Closed-form bounds for a C₂₀H₁₄ hydrocarbon with four hexagons in the Hubbard model

The molecule is C₂₀H₁₄, with the SMILES C=C1C=CC(=C)C2=C1C1=CC=CC=C1C1=CC=CC=C12. Its 20 carbons, numbered in that order, have one π orbital each, and the 23 bonds are 1–2–3–4–5–6, 7–8–…–20, 2–8, 5–7, 7–20, 9–14 and 15–20. The Hamiltonian is H = −t Σ hᵢⱼ + U Σ nᵢ↑nᵢ↓, where hᵢⱼ = Σσ (c†ᵢσ cⱼσ + h.c.) hops along a bond. Here t = 1 and U = 2.4, so energies are in units of t.

We bracket E₀, the lowest energy of this finite lattice model with 20 π electrons, from the bond graph and its spectrum. Working figures are rounded, while bounds come from interval arithmetic.

Bounds are rounded outwards (lower ones down, upper ones up), and working figures to the nearest. Gaps and percentages come from the printed bounds, and a percentage after “at least” is rounded down.

The graph is bipartite, with the 10 atoms 1, 3, 5, 8, 10, 12, 14, 16, 18 and 20 on one sublattice and 10 on the other, so by Lieb's theorem the ground state has spin 0. Its adjacency matrix A has no zero eigenvalues, and the eigenvalues are ±x, where y = x² solves y¹⁰ − 23y⁹ + 219y⁸ − … + 25 = 0. So x = 2.56595, 2.07677, 1.98179, 1.52857, 1.36959, 1.29356, 1.05890, 0.75470, 0.70995 and 0.30815. Dropping the repulsion gives E₀ ≥ −2Σx ≥ −27.296.

Langer and Mattis's bound splits H − 12 by spin, into two copies of Tσ + 0.6Σsᵢ(nᵢσ − ½), where Tσ is one spin's hopping and sᵢ = 2nᵢ,−σ − 1 = ±1 is conserved. With s the diagonal matrix of those signs, each is at least −½tr√(A² + 0.36 − 0.6(As + sA)). Changing sign on one sublattice reverses only the last term, so by concavity it can be dropped:
E₀ ≥ 12 − tr√(A² + 0.36) ≈ 12 − 2(2.6352 + 2.1617 + 2.0706 + 1.6421 + 1.4953 + 1.4259 + 1.2171 + 0.9641 + 0.9295 + 0.6745) = −18.4320, and the certified bound is E₀ ≥ −18.433.

Counting closed walks avoids the eigenvalues. From tr A² = 46, Jensen's inequality gives E₀ ≥ 12 − 20√(23/10 + 0.36) ≥ −20.620. The graph has 23 bonds, 34 two-bond paths, 51 three-bond paths, eight three-armed stars and four 6-cycles, so tr A⁴ = 2×23 + 4×34 = 182 and tr A⁶ = 2×23 + 12×34 + 6×51 + 12×8 + 12×4 = 904. The Gauss rule with these moments of y = x² has nodes at the roots of 127y² − 809y + 705, 1.042 and 5.328, with weights 14.130 and 5.870. It can only overestimate √(y + 0.36), whose fourth derivative is negative, so E₀ ≥ −18.731, which recovers 86% of the 2.187 that Jensen lost.

For upper bounds, let the two spins fill the negative levels of −A with opposite staggered potentials ±Δ. At Δ = 0.5, with ω = √(x² + Δ²), each eigenvalue ±x contributes −x²/ω to the hopping energy and Δ/ω to the total staggered moment.

x | eigenvalues | ω | x²/ω | Δ/ω
2.56595 | 2 | 2.61421 | 2.51858 | 0.19126
2.07677 | 2 | 2.13611 | 2.01908 | 0.23407
1.98179 | 2 | 2.04389 | 1.92158 | 0.24463
1.52857 | 2 | 1.60827 | 1.45282 | 0.31089
1.36959 | 2 | 1.45800 | 1.28654 | 0.34294
1.29356 | 2 | 1.38683 | 1.20656 | 0.36053
1.05890 | 2 | 1.17101 | 0.95752 | 0.42698
0.75470 | 2 | 0.90530 | 0.62915 | 0.55230
0.70995 | 2 | 0.86835 | 0.58044 | 0.57580
0.30815 | 2 | 0.58733 | 0.16167 | 0.85131

The hopping energy is −25.46788, and the moment per atom is m = 0.409071. Each atom's double occupancy is (1 − mᵢ²)/4, and uneven moments only lower the total, so this spin-density wave's repulsion is at most 12(1 − m²) ≈ 9.99193, and E₀ ≤ −15.475. A self-consistent unrestricted determinant reaches −15.616, with |n↑ − n↓| = 0.74 (1, 6), 0.44 (3, 4), 0.34 (2, 5), 0.32 (7, 8), 0.31 (10, 19), 0.30 (13, 16), 0.29 (12, 17), 0.28 (11, 18) and 0.23 (9, 14, 15, 20) on the atoms in brackets.

The free determinant Φ can also be mixed with Σ(nᵢ↑ − ½)(nᵢ↓ − ½)Φ. Φ's bond orders pᵢⱼ = (sign A)ᵢⱼ are 0.775 (1–2), 0.453 (2–3), 0.415 (2–8), 0.814 (3–4), 0.656 (7–8), 0.469 (7–20), 0.585 (9–10), 0.547 (9–14), 0.702 (10–11), 0.626 (11–12), 0.698 (12–13), 0.594 (13–14) and 0.450 (14–15) up to symmetry. Before rounding, they have Σp⁴ = 3.679 over all pairs and Σp³ = 5.388 over bonds. By Wick's theorem the new state has norm² v = (20 + 2×3.679)/16 = 1.710, and lies (27.296 + 2×5.388)/(4v) = 5.566 above Φ. This two-state mixture has about −15.296 + 2.783 − √(2.783² + 5.76v), and gives E₀ ≤ −16.707.

With the two-state mixture, −18.433 ≤ E₀ ≤ −16.707, a gap of 10% of that state's binding energy from separate atoms. A matrix-product state of bond dimension 200 reaches −17.305, so at least 34% of that gap is on the upper side. The ground state is also a trial state at any other U′, with energy E₀ + (U′ − 2.4)D, where D = Σ⟨nᵢ↑nᵢ↓⟩. Langer and Mattis's bound is −22.917 at U′ = 1 and −13.145 at U′ = 5, so (−13.145 + 17.305)/2.6 ≤ D ≤ (−17.305 + 22.917)/1.4. The mean double occupancy D/20 therefore lies between 0.080 and 0.201.